The scattering length of the potential e^(−r) + e^(−2r) in the s wave, bounded by its Born series

In the continuum in three dimensions, H = −∇² + g v(r) (ħ = 1, mass ½), with v(r) = e^(−r) + e^(−2r). At zero energy and ℓ = 0 the radial function R approaches 1 − a/r. How tightly do N Born terms confine a at g = −1.08 and g = 2, and what changes with v multiplied by e^(−r)?

Bounds are rounded outwards (lower ones down, upper ones up), as is the limit on the eigenvalues x, but coefficients in formulas go to the nearest. Percentages, except shares of μ, come from the printed numbers.

Expand r R = Σ(−g)ⁿfₙ from the free solution f₀ = r. Later orders are bounded and solve −fₙ₊₁″ = v fₙ with fₙ₊₁(0) = 0. Then a = m₀g − m₁g² + m₂g³ − …, with mₙ = fₙ₊₁(∞).

v f₀ = r e^(−r) + r e^(−2r)
f₁ = 9/4 − (2 + r)e^(−r) − (1/4 + r/4)e^(−2r)
m₀ = 9/4 = 2.25
v f₁ = 9e^(−r)/4 + (1/4 − r)e^(−2r) − (9/4 + 5r/4)e^(−3r) − (1/4 + r/4)e^(−4r)
f₂ = 5863/3456 − 9e^(−r)/4 + (3/16 + r/4)e^(−2r) + (37/108 + 5r/36)e^(−3r) + (3/128 + r/64)e^(−4r)
m₁ = 5863/3456 ≈ 1.696470
v f₂ = 5863e^(−r)/3456 − 1913e^(−2r)/3456 − (33/16 − r/4)e^(−3r) + (229/432 + 7r/18)e^(−4r) + (1265/3456 + 89r/576)e^(−5r) + (3/128 + r/64)e^(−6r)
f₃ = 203131/144000 − 5863e^(−r)/3456 + 1913e^(−2r)/13824 + (91/432 − r/36)e^(−3r) − (313/6912 + 7r/288)e^(−4r) − (7393/432000 + 89r/14400)e^(−5r) − (11/13824 + r/2304)e^(−6r)
m₂ = 203131/144000 ≈ 1.410632
m₃ ≈ 1.190346, m₄ ≈ 1.007159, m₅ ≈ 0.8526067, m₆ ≈ 0.7218460

These are moments of a positive measure μ on the eigenvalues x of the Birman–Schwinger kernel K = √v (−∇²)⁻¹ √v, and a = ∫ g dμ/(1 + gx). Here Tr K = 5/4 = 1.25 and Tr K² = 217/288 ≈ 0.75347, which exceeds each x², so 0 < x < 1/1.15. For g > −1.15, Jensen's inequality for dμ shows that (9g/4)/(1 + 5863g/7776) is below a for repulsion and above it for attraction. For x dμ it gives a ≤ 9g/4 − (5863g²/3456)/(1 + 609393g/732875). For (1 − 1.15x)dμ, whose mean is (m₁ − 1.15m₂)/(m₀ − 1.15m₁) ≈ 0.248255, it gives a ≥ 0.418554g/(1 + 0.248255g) + 1.83145g/(1 + 20g/23). With m₀m₂ − m₁² ≈ 0.29591, m₀m₃ − m₁m₂ ≈ 0.28518 and m₁m₃ − m₂² ≈ 0.029503, the two-point Gauss rule sharpens the first formula to (9g/4 + 0.471951g²)/(1 + 0.963743g + 0.0997016g²). Decimals are shown rounded, while these formulas, the Born sums and the bounds use unrounded ones. The tables use such rules for N moments, fixing nodes at the ends of the range as needed (Radau, Lobatto), and gaps are relative to a as found by direct integration.

At g = −1.08 the sector has no bound state, since 1.08 < 1.15:
N | Born sum | lower | upper | gap
1 | −2.430 | −40.0 | −2.4 | 150%
2 | −4.409 | −35.0 | −13.0 | 88%
3 | −6.186 | −33.2 | −21.8 | 45%
4 | −7.805 | −31.6 | −24.91 | 27%
5 | −9.285 | −26.9 | −25.077 | 7.3%
6 | −10.64 | −25.24 | −25.08808 | 0.61%
7 | −11.88 | −25.0920 | −25.0883311 | 0.015%
Direct integration (uncertified) gives −25.0883385, so the four-term sum misses by 69% and the Gauss rule by 0.71%.

At g = 2 the series diverges, its radius being below m₀/m₁ ≈ 1.326:
N | Born sum | lower | upper | gap
1 | 4.500 | 1.64 | 4.50 | 149%
2 | −2.286 | 1.79 | 2.03 | 12%
3 | 8.999 | 1.896 | 1.952 | 2.9%
4 | −10.05 | 1.9203 | 1.934 | 0.71%
5 | 22.18 | 1.92106 | 1.92208 | 0.053%
6 | −32.38 | 1.9219320 | 1.922020 | 0.0046%
Direct integration (uncertified) gives 1.9219370, so the upper bound has 88% of the slack at N = 4.

With v multiplied by e^(−r):
v f₀ = r e^(−2r) + r e^(−3r)
f₁ = 35/108 − (1/4 + r/4)e^(−2r) − (2/27 + r/9)e^(−3r)
m₀ = 35/108 ≈ 0.3240741
v f₁ = 35e^(−2r)/108 + 35e^(−3r)/108 − (1/4 + r/4)e^(−4r) − (35/108 + 13r/36)e^(−5r) − (2/27 + r/9)e^(−6r)
f₂ = 279011/3888000 − 35e^(−2r)/432 − 35e^(−3r)/972 + (3/128 + r/64)e^(−4r) + (253/13500 + 13r/900)e^(−5r) + (1/324 + r/324)e^(−6r)
m₁ = 279011/3888000 ≈ 0.07176209
m₂ ≈ 0.01745706, m₃ ≈ 0.004304798
Now Tr K = 13/36 ≈ 0.36111 and Tr K² = 4153/64800 ≈ 0.064090, so 0 < x < 1/3.9. For g > −3.9, 0.0654506g/(1 + 0.0832440g) + 0.258624g/(1 + 10g/39) ≤ a ≤ 35g/108 − 0.0717621g²/(1 + 0.243263g). At g = −1.08 that is −0.46396 ≤ a ≤ −0.46353, around the integrated −0.4636840, a gap of 0.093% instead of 45%. The Gauss rule (35g/108 + 0.0191029g²)/(1 + 0.280383g + 0.00821981g²) gives a ≤ −0.4636822. Numerically, the largest x is 1/4.043 instead of 1/1.181, and its share of μ 88% instead of 87%.